The best shape of cluster for the extended Hubbard model on the Bernal bilayer of honeycomb lattices at n = 1

Spin-½ electrons move on an infinite two-dimensional lattice with sites A, B, C and D in each cell. Each cell's bonds, with the far end's cell offset in brackets, are of two types:
  α (in the layers): A–B, C–D, B–A(1,0), D–C(1,0), B–A(0,1), D–C(0,1), with t = 1, V = 3
  β (between the layers): B–C, with t = 0.25, V = 0.75
Coordination numbers are 3 for A and D, and 4 for B and C.

  H = Σ_bonds [−t T_ij + V q_i q_j] + Σ_sites (U/2) q_i²,

with T_ij = Σ_σ (c†_iσ c_jσ + h.c.) and q_i = n_i − 1. Here U = 16. There is n = 1 electron per site, and e is the ground-state energy per site.

Which of these clusters of six sites gives the highest lower bound on e? Sites are named by position, so B10 is site B of cell (1,0).
  (a) A01 B01 C01 B10 C10 A11
  (b) A01 B01 C01 B10 A11 B11
  (c) B01 C01 D01 C10 D10 C11
  (d) A01 B01 C01 A10 B10 A11
  (e) A00 B00 C00 A01 B01 A10
  (f) B00 C00 D00 A01 C01 C10
  (g) A00 B00 C00 D00 A01 A10
  (h) D00 A01 B01 C01 D01 A11
  (i) B00 C00 D00 A01 B01 C01

Bounds are rounded outwards (lower ones down, upper ones up), and a tiny safety margin can shift even round values. Gaps come from the printed numbers.

Averaging a ground state over the lattice's symmetries keeps its energy and gives equivalent terms equal means. The equivalent sites are A ~ D and B ~ C. So if a cluster operator h has the same total coefficient, for each type of term, as one cell of H, then 4e = ⟨h⟩, which is at least the lowest level λ of h over all sectors of particle number and Sᶻ. Particle–hole symmetry makes a chemical potential unnecessary. A cluster's means refer to the lowest state of h, or to a mixture if there are several. A cell has six α bonds and one β bond, so with the sites numbered as listed, equal weights are:
cluster | bonds | shape | weight of a bond (α, β) | of a site (A, B)
(a) | α 12 26 46, β 23 45 | tree | 2, 1/2 | 1, 1/2
(b) | α 12 25 45 56, β 23 | tree | 3/2, 1 | 1, 1/2
(c) | α 23 36 45 56, β 12 | path | 3/2, 1 | 1, 1/2
(d) | α 12 26 45 56, β 23 | tree | 3/2, 1 | 2/3, 2/3
(e) | α 12 24 26 45, β 23 | tree | 3/2, 1 | 2/3, 2/3
(f) | α 14 23 35 36, β 12 | tree | 3/2, 1 | 1, 1/2
(g) | α 12 25 26 34, β 23 | tree | 3/2, 1 | 1/2, 1
(h) | α 14 23 36 45, β 34 | tree | 3/2, 1 | 1/2, 1
(i) | α 14 23 36 45, β 12 56 | 6-ring | 3/2, 1/2 | 1, 1/2

Upper bounds come from trial states. Uncorrelated sites, filled at random so as to minimize just the on-site terms, have energy 0. A Hartree–Fock state (local spins up to 0.48, hardly any net spin) gives e ≤ −0.2294. Separate strips holding 6/7 of the bonds, in matrix-product states of bond dimension 120, give e ≤ −0.2344. A gap is the distance from a lower bound to −0.2344, relative to the energy 0.2344 gained over the uncorrelated sites.

N lists the particle numbers in one optimal mixture, with uncertified probabilities.
cluster | equal weights | optimized weights | gap | N | seconds
(a) | −1.1662 | −0.5888 | 151% | 4 (0.047), 6 (0.899), 8 (0.048), others (0.006) | 0.8
(b) | −0.7458 | −0.4168 | 78% | 5 (0.01), 6 (0.98), 7 (0.01) | 0.5
(c) | −0.7703 | −0.5778 | 147% | 6 (0.995), others (0.005) | 0.4
(d) | −0.8737 | −0.5373 | 129% | 5 (0.04), 6 (0.92), 7 (0.04) | 0.6
(e) | −0.8474 | −0.4151 | 77% | 5 (0.02), 6 (0.96), 7 (0.02) | 0.4
(f) | −0.7836 | −0.5043 | 115% | 5 (0.038), 6 (0.923), 7 (0.038), others (0.001) | 0.3
(g) | −0.7829 | −0.5001 | 113% | 5 (0.036), 6 (0.926), 7 (0.036), others (0.002) | 0.4
(h) | −0.7865 | −0.7865 | 236% | 6 | 0.2
(i) | −0.7876 | −0.7876 | 236% | 6 | 0.1

Cluster (e) is best after optimization, while with equal weights (b) is best. More bonds do not settle it: (i) has 6, against 5 in (e). Reweighting helps (a) most, by 0.5774.

The weights of (b) round to
  h = −0.53 T_12 − 2.47 T_25 − 3(T_45 + T_56)/2 − 0.25 T_23 + 0.09 q_1² + 15.91 q_5² + 13.72 q_2² + 0.01 q_3² + 2.27(q_4² + q_6²)/2 + 7.6 q_1 q_2 + 5 q_2 q_5 + 5.4(q_4 q_5 + q_5 q_6)/2 + 0.75 q_2 q_3.
With 0, 1, 2, … electrons the lowest levels are about 50.75, 21.48, 1.13, −0.52, −1.56, −1.666, −1.667, −1.666, −1.56, −0.52, 1.13, 21.48, 50.75. The proved minimum gives e ≥ −1.6669/4 ≥ −0.4168.

For (e), h is the sum over rows of the coefficient times the average of the operators.
operators | equal share | mean at equal shares (uncertified) | optimized coefficient, rounded
T_ij on α bonds, total −6:
  T_12, T_26 | 1/2 | 0.96 | −2.97
  T_24 | 1/4 | 0.54 | −2.45
  T_45 | 1/4 | 1.33 | −0.58
q_i² on A and D, total 16:
  q_1², q_6² | 2/3 | 0.10 | 2.4
  q_4² | 1/3 | 0.18 | 13.6
q_i² on B and C, total 16:
  q_2² | 1/3 | 0.22 | 15.98
  q_3² | 1/3 | 0.0008 | 0
  q_5² | 1/3 | 0.14 | 0.02
q_i q_j on α bonds, total 18:
  q_1 q_2, q_2 q_6 | 1/2 | −0.09 | 5.93
  q_2 q_4 | 1/4 | −0.06 | 5.08
  q_4 q_5 | 1/4 | −0.14 | 6.99
The terms that leave no choice add −0.25 T_23 + 0.75 q_2 q_3.
The levels are about 50.75, 21.26, 1.21, −0.52, −1.58, −1.660, −1.660, −1.660, −1.58, −0.52, 1.21, 21.26, 50.75. The proved minimum gives e ≥ −1.6604/4 = −0.4151. Equal weights let ⟨T_45⟩ exceed ⟨T_24⟩ by 0.79, and the optimum brings both to about 0.55.

The gap 0.1807 of (e) splits among the terms of H by the difference of their uncertified means:
term | coefficient per site | mean in the bound | in the best trial state | part of the gap
T_ij on α bonds | −1.5 | 0.54970 | 0.29981 | 0.3748
T_ij on β bonds | −0.0625 | 0.08791 | 0.04991 | 0.0024
q_i² on A and D | 4 | 0.05362 | 0.03323 | −0.0816
q_i² on B and C | 4 | 0.08062 | 0.03360 | −0.1881
q_i q_j on α bonds | 4.5 | −0.02703 | −0.01086 | 0.0728
q_i q_j on β bonds | 0.1875 | −0.00190 | −0.00043 | 0.0003
These approximate parts add up to 0.1806.

Two shapes can share H, each adding its own λ. Pairing (e) with (b) gives −0.3710 and with (f) −0.3755, and pairing it with (a), (c), (d), (g), (h) or (i) gains nothing at this precision.

Result: −0.3710 ≤ e ≤ −0.2344, a gap of 58%. The lower bound comes from pairing (e) with (b), by a separate certificate that is not shown. The best mean-field energy found, −0.2294, is too high by 0.0050 to 0.1416.

With U and V set to zero, the optimized bounds become (a) −2.1251, (b) −1.8043, (c) −2.0834, (d) −2.0101, (e) −1.7366, (f) −1.8159, (g) −1.7366, (h) −2.1251 and (i) −2.1848, so now (e) and (g) tie for best.